Weighted clusters for a compass–Heisenberg-type model on a 1/8-depleted body-centred cubic lattice, K = −1, J = −0.1

Spins 1/2 with Pauli matrices σ = (X, Y, Z) sit on an infinite body-centred cubic lattice with 1/8 of its sites removed. Its 3D cell has seven sites (A1 to A3, B1 to B4), and B4(1,1,1) is B4 shifted by (1,1,1) cells. Each cell's 24 bonds are equivalent, with K = −1: x-bonds A1–B1, A1–B2, A1–B3, A1–B4(1,1,1), A2–B1, A2–B2, A2–B3(−1,−1,0), A2–B4(0,0,1); y-bonds A1–B1(0,1,0), A1–B2(1,0,0), A1–B3(0,0,1), A1–B4, A3–B1(0,1,0), A3–B2(0,0,−1), A3–B3(−1,0,0), A3–B4; z-bonds A2–B1(−1,0,0), A2–B2(0,−1,0), A2–B3(0,0,1), A2–B4, A3–B1(−1,0,−1), A3–B2, A3–B3, A3–B4(0,1,0).
H = Σ K σᵞᵢσᵞⱼ + J Σ σᵢ·σⱼ counts each bond once, with J = −0.1. Here γ is the bond's own axis. Bound the ground-state energy per site, e.

Bounds are rounded outwards (lower ones down, upper ones up). Unless stated otherwise, gaps and percentages come from the printed numbers.

Let k be the mean of ⟨σᵞσᵞ⟩ over the bonds and c that of ⟨σ·σ⟩ over the bonds. Then e = −(24/7)k − (12/35)c. A symmetry that permutes the bonds' axes permutes X, Y and Z with them, by a rotation that includes time reversal if the permutation is odd. One bond is diagonal in Bell states, with levels 1.3, 0.9, −1.1, −1.1. Term by term, e ≥ −(24/7) × 1.1 > −3.7715.

Any state bounds e from above. These repeat a unit along the given cell vectors, perhaps with commuting or disjoint gates on top, so that interval arithmetic can evaluate them on the infinite lattice.
optimized unit | repeated by | e ≤
seven unentangled spins | (1,0,0) (0,1,0) (0,0,1) | −1.6912
seven spins with 24 commuting gates exp(−iθSᶻSᶻ), one a bond, in local axes | (1,0,0) (0,1,0) (0,0,1) | −1.7863
one 14-site cluster | (1,1,0) (1,0,1) (0,1,1) | −1.7458
one 14-site cluster joined by three 4-site gates | (1,1,0) (1,0,1) (0,1,1) | −1.7792

For Anderson's cluster bound, spread one cell's total couplings, −24 for k and −2.4 for c, over the matching terms in a cluster, to make an operator W. Averaged over its symmetry copies, ⟨W⟩ = 7e in the ground state, so e ≥ λ/7 for its lowest eigenvalue λ. The weights can be tuned, and other terms added with weights that cancel over equivalent places, since neither changes that average. These are six of 48 clusters tried with tuned weights, each the best trade-off of bound and simplicity in its size range, except IV, picked as a weaker contrast:
I, B1 with four of its six neighbours: B1, A1(0,−1,0), A1, A2, A2(1,0,0)
II, a square with three of its 19 neighbours: A1, B1, A3(0,−1,0), B4, A2, A2(1,0,0), A2(0,0,−1)
III, B1 with its six neighbours and two further sites: B1, A1(0,−1,0), A1, A2, A2(1,0,0), A3(0,−1,0), A3(1,0,1), B2(0,−1,0), B2(1,0,0)
IV, A1 with its eight neighbours: A1, B1, B2, B3, B4, B1(0,1,0), B2(1,0,0), B3(0,0,1), B4(1,1,1)
V, B1 with its six neighbours and four further sites: B1, A1(0,−1,0), A1, A2, A2(1,0,0), A3(0,−1,0), A3(1,0,1), B2(0,−1,0), B2(1,0,0), B3(0,−1,0), B3(0,0,1)
VI, B1 with its six neighbours and five further sites: B1, A1(0,−1,0), A1, A2, A2(1,0,0), A3(0,−1,0), A3(1,0,1), B2(0,−1,0), B2(1,0,0), B3(0,−1,0), B3(0,0,1), B4

The table has certified lower bounds on e, with the number of free weights in brackets. The gap is from a row's best bound to the best trial state's energy, relative to that energy's magnitude, 1.7863.
cluster | sites | bonds | equal weights | tuned weights | added pair terms | added four-site terms | gap | seconds
I | 5 | 4 | −2.4026 | −2.2532 (2) | −2.1405 (8) | none free | 20% | <0.1
II | 7 | 8 | −2.1540 | −2.1020 (6) | −2.0697 (20) | −2.0648 (34) | 16% | 0.7
III | 9 | 12 | −2.1925 | −2.0332 (10) | −1.9517 (39) | not run | 9.3% | 2
IV | 9 | 8 | −2.6785 | none free | −2.2255 (5) | −2.1783 (12) | 22% | 0.6
V | 11 | 18 | −2.2695 | −2.0014 (16) | −1.9471 (64) | not run | 9.0% | 38
VI | 12 | 21 | −2.3199 | −1.9933 (40) | not run | not run | 12% | 16
On V, tuned weights close 55% of the gap from −2.2695 and added pair terms 11%. The 7 sites of II beat the 9 of IV by 0.1135.

Number the sites of V from 1 to 11. Each row's terms share its weight evenly.
for | terms | equal weight | mean in a ground state of that W | tuned weight
k | 1–2, 1–6 | −8/3 | 0.443 | −5.8
k | 1–3, 1–7 | −8/3 | 0.316 | −5.4
k | 1–4, 1–5 | −8/3 | 0.410 | −5.6
k | 2–8, 6–10 | −8/3 | 0.506 | −1.4
k | 2–10, 6–8 | −8/3 | 0.732 | −1.1
k | 3–9, 7–11 | −8/3 | 0.844 | −0.6
k | 3–11, 7–9 | −8/3 | 0.837 | −1.3
k | 4–8, 5–10 | −8/3 | 0.750 | −1.1
k | 4–11, 5–9 | −8/3 | 0.439 | −1.7
c | 1–2, 1–6 | −4/15 | 0.731 | −0.7
c | 1–3, 1–7 | −4/15 | 0.774 | −0.4
c | 1–4, 1–5 | −4/15 | 0.727 | −0.8
c | 2–8, 6–10 | −4/15 | 0.548 | −0.5
c | 2–10, 6–8 | −4/15 | 0.765 | −0.1
c | 3–9, 7–11 | −4/15 | 0.944 | 0.3
c | 3–11, 7–9 | −4/15 | 0.853 | −0.3
c | 4–8, 5–10 | −4/15 | 0.947 | 0.4
c | 4–11, 5–9 | −4/15 | 0.519 | −0.3
Equal weights let k be 0.316 on 1–3 but 0.844 on the equivalent 3–9. Tuning gives these two terms the weights −2.7 and −0.30, and both means become 0.509 in a mixture of the tuned W's lowest states. With these rounded weights, interval Cholesky factorization proves W ≥ −14.0120, so e ≥ −2.0018. The table's −2.0014 comes from a separate certificate, with the weights tuned to seven decimals.

That optimum still tells apart operators that the lattice makes equivalent. Added terms equalize the sets (a), (b) and (c) in turn, each the best of up to four tried, using 16 of the 48 further free weights.
set | added terms | mean just before its turn | weight
(a) | X₂X₅, Z₄Z₆ | 0.379 | −1.79
(a) | Y₂Y₆ | 0.598 | 0.9
(a) | X₃X₄, Z₅Z₇ | 0.623 | 1.7
(a) | Y₃Y₇ | 0.401 | −0.81
(b) | X₁X₆, Z₁Z₂ | −0.073 | −0.24
(b) | X₁X₇, Z₁Z₃ | −0.147 | −0.3
(b) | Y₁Y₄, Y₁Y₅ | −0.100 | −0.22
(b) | X₆X₁₀, Z₂Z₈ | −0.050 | 0.05
(b) | X₆X₈, Z₂Z₁₀ | −0.028 | 0.27
(b) | X₇X₁₁, Z₃Z₉ | −0.079 | 0.04
(b) | X₇X₉, Z₃Z₁₁ | −0.091 | 0.17
(b) | Y₄Y₈, Y₅Y₁₀ | −0.079 | 0.08
(b) | Y₄Y₁₁, Y₅Y₉ | −0.078 | 0.15
(c) | Y₂Y₄, Y₅Y₆ | 0.036 | 0.13
(c) | X₅X₆, Z₂Z₄ | −0.010 | −0.18
(c) | X₂X₇, Z₃Z₆ | −0.025 | −0.16
(c) | X₃X₆, Z₂Z₇ | 0.049 | 0.31
(c) | Y₃Y₅, Y₄Y₇ | −0.010 | −0.2
(c) | X₄X₇, Z₃Z₅ | 0.037 | 0.1
The 18 earlier weights are now −7.52, −7.51, −7.59, −0.29, 0.04, −0.42, −0.06, −0.41, −0.24, −0.99, −0.69, −0.87, −0.15, −0.03, 0.23, 0.03, 0.25, −0.18. With this rounding, W ≥ −13.6445, so e ≥ −1.9493, a gain of 0.0525. With unrounded weights, the three steps bring 90%, 6% and 4% of the gain. The table's −1.9471 comes from a separate certificate, with all 64 free weights tuned to seven decimals.

The best lower bound is the table's entry for V with added pair terms, whose certificate isn't printed. So −1.9471 ≤ e ≤ −1.7863, which is 0.0951 to 0.2559 below the unentangled state's −1.6912. Diagonalizing 14 sites with periods (1,1,0) (1,0,1) (0,1,1) gives an uncertified −1.8433.
uncertified mean | optimum of cluster V | best trial state | difference × coefficient in e
k | 0.4913 | 0.4377 | 0.1838
c | 0.7662 | 0.8330 | −0.0229
The last column adds up to 0.1609, which differs from cluster V's gap of 0.1608 owing to rounding.

Retuning cluster V, without added terms, at other values of J gives these bounds, beside its uncertified means:
J | e ≥ | k | c
−0.7 | −3.7959 | 0.45 | 0.93
−0.5 | −3.1634 | 0.47 | 0.91
−0.3 | −2.5570 | 0.49 | 0.86
0.1 | −1.6499 | 0.51 | 0.27
0.3 | −1.5074 | 0.49 | 0.16
0.7 | −1.8253 | −0.32 | −1.22
Used as a trial state at another J, the original ground state has energy e + ((24/7)c)(J + 0.1), which can't be below that row's bound. Since e ≤ −1.7863, J = 0.3 gives c ≥ (−1.5074 + 1.7863)/(48/35) ≥ 0.203 and J = −0.7 gives c ≤ (−3.7959 + 1.7863)/(−72/35) ≤ 0.977.